Free energy of the spin-½ transverse-field Ising antiferromagnet on the square lattice with axial second neighbours at T = 3

The infinite square lattice with axial second neighbours has a site at each integer (x,y). Bonds join sites that differ by (1,0), (0,1) or (2,0). Each site has Pauli matrices X, Y, Z, and H is the sum of XᵢXⱼ over bonds and −3 Zᵢ over sites. Bound f = −T ln tr e^(−H/T) per site.

Bounds are rounded outwards (lower ones down, upper ones up). Gaps and their scale Δ come from the printed numbers, and Δ is rounded up.

Cover the lattice with copies of a tile of N sites. The product of their Gibbs states gives Nf ≤ −T ln tr e^(−H_tile/T) + ⟨cut bonds⟩ (Gibbs–Bogoliubov). For a lower bound, put bonds related by H's symmetries in one class, and divide each coupling in the tile by the share of its class that the tiles keep. H is then the mean of that tiling's symmetric images, and as f is concave in H, Nf is at least the scaled tile's free energy.

The tile 1 = (0,0), 2 = (0,1), repeated by (1,0) and (0,2), has these levels.
even number of ↓: on ↑↑, ↓↓, [−6, 1; 1, 6] gives −√37, √37
odd number of ↓: on ↑↓, ↓↑, [0, 1; 1, 0] gives −1, 1
The trace is e^(2.02759) + e^(1/3) + e^(−1/3) + e^(−2.028) ≈ 9.840, and the cut bonds average zero, so f ≤ −3.4296. It lacks a class of bond, and so gives no lower bound.

The tile 1 = (−1,0), 2 = (0,0), 3 = (1,0), repeated by (3,0) and (0,1), has these levels.
even number of ↓: on ↑↑↑, ↑↓↓, ↓↑↓, ↓↓↑, [−9, 1, 1, 1; 1, 3, 1, 1; 1, 1, 3, 1; 1, 1, 1, 3] gives −2 − 2√13, 2 (×2), −2 + 2√13
odd number of ↓: on ↑↑↓, ↑↓↑, ↓↑↑, ↓↓↓, [−3, 1, 1, 1; 1, −3, 1, 1; 1, 1, −3, 1; 1, 1, 1, 9] gives −4 (×2), 4 − 2√7, 4 + 2√7
The trace is e^(3.07037) + 2e^(4/3) + e^(0.4305) + 2e^(−2/3) + e^(−1.737) + e^(−3.10) ≈ 31.923, so f ≤ −3.4633.

The tile 1 = (−2,0), 2 = (−1,0), 3 = (0,0), 4 = (1,0), repeated by (4,0) and (0,1), has these levels.
even number of ↓: the characteristic polynomial has the factor E⁵ − E⁴ − 162E³ + 130E² + 1169E + 15, and the levels are −12.350, −2.357, −1 (×2), −0.013, 1, 3.204, 12.516
odd number of ↓: the characteristic polynomial has the factor E⁴ − 2E³ − 88E² + 74E + 1311, and the levels are −7.762, −7, −√37, −3.979, 4.690, 5, √37, 9.051
With them unrounded, the trace is e^(4.12) + e^(2.59) + e^(7/3) + e^(2.03) + e^(1.33) + … ≈ 103.97, so f ≤ −3.4830.

These are the bounds from the most compact tiles found, with times that leave out that search.
N | bonds kept | f ≥ | f ≤ | time
2 | 1 of 6 | – | −3.4296 | <0.01 s
3 | 3 of 9 | – | −3.4633 | <0.01 s
4 | 5 of 12 | – | −3.4830 | <0.01 s
5 | 7 of 15 | – | −3.4944 | <0.01 s
6 | 9 of 18 | −3.9606 | −3.5165 | 0.01 s
7 | 11 of 21 | −3.9377 | −3.5201 | 0.02 s
8 | 14 of 24 | −3.8921 | −3.5376 | 0.03 s
9 | 16 of 27 | −3.8868 | −3.5377 | 0.1 s
10 | 19 of 30 | −3.8482 | −3.5496 | 0.5 s

Now order the sites by y, then x. Give each a shield, a few earlier sites, and let h be its bonds to earlier sites plus its field. By strong subadditivity, f is at least the mean over sites of ⟨h⟩ − T[S(site and shield) − S(shield)]. Each term alone is at least −T ln λmax(R), where R is e^(−h/T) traced over the site.
(0,0) has the earlier neighbours (−1,0), (−2,0), (0,−1), and R has eigenvalues 3.218 (×6), 4.356 (×2). Its shield then grows by (2,−1), (1,−1).
So −3 ln(4.356) gives f ≥ −4.42. The Markov entropy decomposition instead minimizes that mean over density matrices that agree wherever their images under H's symmetries overlap, with shields grown to k sites. Its gap to the best tiling's f ≤ −3.5496 is given relative to Δ = 1.62, the most that the best lower bound lets f lie below −T ln 2.
k | unknown averages | f ≥ | gap/Δ | time
3 | 63 | −3.7730 | 14% | 0.07 s
4 | 236 | −3.7443 | 12% | 0.3 s
5 | 529 | −3.6915 | 8.8% | 4 s

These are some uncertified averages in the density matrices that attain those bounds, with a dash where none of them holds the sites.
average | k = 3 | k = 4 | k = 5
⟨XX⟩ on (0,0), (1,0) | −0.125 | −0.179 | −0.145
⟨XX⟩ on (0,0), (0,1) | −0.343 | −0.313 | −0.279
⟨XX⟩ on (0,0), (2,0) | −0.300 | −0.216 | −0.231
⟨Z⟩ on (0,0) | 0.649 | 0.660 | 0.673
⟨XX⟩ on (0,0), (2,−1) | 0.548 | 0.178 | 0.189
⟨XX⟩ on (−1,0), (0,−1) | 0.126 | 0.437 | 0.127
⟨XX⟩ on (−1,0), (2,−1) | – | 0.098 | −0.434
⟨XX⟩ on (−2,0), (2,−1) | – | −0.507 | −0.098

For comparison, the high-temperature series −T ln 2 − 6T⁻¹ + T⁻² + 13T⁻³ is no bound. It is set beside the bounds on f here.
T | k = 4 ≥ | tiles ≤ | series
12 | −8.866 | −8.761 | −8.803
6 | −5.168 | −5.004 | −5.071
3 | −3.745 | −3.549 | −3.487
3/2 | −3.382 | −3.188 | −0.743
3/4 | −3.361 | −3.147 | 24.073